Temple and Schur bounds for Mn₂Fe₂ as a cubane

Sites 1, 3 are Mn³⁺ (s = 2); sites 2, 4 are Fe³⁺ (s = 5/2). H = Σ J Sᵢ·Sⱼ over 6 bonds (model values, cm⁻¹):
J = 30 on 2–4
J = 20 on 1–2, 2–3, 3–4
J = 18 on 1–4
J = 4 on 1–3
Bound E(S), the lowest energy of total spin S, and find the ground state's spin.

Bounds are rounded outwards (lower ones down, upper ones up), and the squared elements w and the terms of Schur's sum are rounded up. Errors and differences come from the printed numbers.

With S(…) summing spins, H is H₀ = 4 S₁·S₃ + 30 S₂·S₄ + 20 S(1,3)·S(2,4) plus V = −2 S₁·S₄. If S(1,3) and S(2,4) have spins a and b, H₀ has Kambe's levels ε = −8 a(a+1) + 5 b(b+1) + 10 S(S+1) − 286.5. Also −2 S₁·S₄ ≥ −2×2×(5/2) = −10.

By Weyl, a sector's nth level is at least its nth ε − 10; ρ is this bound for n = 2. Its first Kambe state has ⟨H⟩ = η ≥ E, where each bond of V adds J × projection factors × the dot product of the groups it joins. V's squared elements w to other states follow from 6j symbols, and only nonzero ones are listed. Temple gives E ≥ η − Σw/(ρ − η) if η < ρ. The Schur complement gives E ≥ L if L < ρ and Σ w/(ε − 10 − L) ≤ η − L.

S = 1, 13 multiplets: (a, b) = (4, 3) at ε = −366.5, (3, 2) at −332.5, (4, 4) at −326.5, (2, 1) at −304.5, …
  η = −366.5 − 2×(1/2)×(1/2)×(−15) = −359, and ρ = −342.5.
  To (3, 2) at −332.5: w = 2²×729/196 < 14.88
  To (4, 4) at −326.5: w = 2²×25/36 < 2.778
  To (3, 3) at −302.5: w = 2²×27/112 < 0.9643
  To (3, 4) at −262.5: w = 2²×5/1764 < 0.01134
  Temple: E ≥ −359 − 18.63364/16.5 ≥ −360.130.
  Schur: L = −359.99 works, as 14.88/17.49 + 2.778/23.49 + 0.9643/47.49 + 0.01134/87.49 ≤ 0.8508 + 0.1183 + 0.0204 + 0.0002 = 0.9897 ≤ 0.99.

S = 2, 18 multiplets: (a, b) = (4, 2) at ε = −356.5, (4, 3) at −326.5, (3, 1) at −312.5, (3, 2) at −292.5, …
  η = −356.5 − 2×(1/2)×(1/2)×(−10) = −351.5, and ρ = −336.5.
  To (4, 3) at −326.5: w = 2²×135/56 < 9.643
  To (3, 1) at −312.5: w = 2²×144/35 < 16.46
  To (3, 2) at −292.5: w = 2²×9/28 < 1.286
  To (3, 3) at −262.5: w = 2²×81/1960 < 0.1654
  Temple: E ≥ −351.5 − 27.5544/15 ≥ −353.337.
  Schur: L = −352.67 works, as 9.643/16.17 + 16.46/30.17 + 1.286/50.17 + 0.1654/80.17 ≤ 0.5964 + 0.5456 + 0.0257 + 0.0021 = 1.1698 ≤ 1.17.

S = 0, 5 multiplets: (a, b) = (4, 4) at ε = −346.5, (3, 3) at −322.5, (2, 2) at −304.5, (1, 1) at −292.5, …
  η = −346.5 − 2×(1/2)×(1/2)×(−20) = −336.5, and ρ = −332.5.
  To (3, 3) at −322.5: w = 2²×20/7 < 11.429
  Temple: E ≥ −336.5 − 11.429/4 ≥ −339.358.
  Schur: L = −338.428 works, as 11.429/5.928 ≤ 1.92797 ≤ 1.928.

Diagonalization certifies −359.58332 ≤ E(1) ≤ −359.58331. Errors from that upper end, relative to η − E ≈ −359 + 359.58331 = 0.58331, with Schur and Ritz keeping the lowest Kambe states exactly:
  Weyl: ≥ −376.5 (2900%)
  Temple: ≥ −360.130 (94%)
  1 state: ≥ −359.99 (70%), ≤ −359 (100%)
  2 states: ≥ −359.642 (10%), ≤ −359.480 (18%)
  3 states: ≥ −359.595 (2.0%), ≤ −359.544 (6.7%)
  5 states: ≥ −359.58354 (0.039%), ≤ −359.5820 (0.22%)
  9 states: ≥ −359.58332 (<0.01%), ≤ −359.58330 (<0.01%)
With the true second level, about −329.40, in place of ρ, Temple's formula would give −359 − 18.63364/29.6 ≈ −359.630, an error of 8.0%.

For other spins Weyl gives E(3) ≥ −326.5 from (4, 1), E(4) ≥ −256.5 from (4, 0), E(5) ≥ −146.5 from (4, 1), and no less for the rest. So S = 1 is lowest, by between −352.67 + 359.58331 = 6.91331 and −351.5 + 359.58332 = 8.08332 cm⁻¹.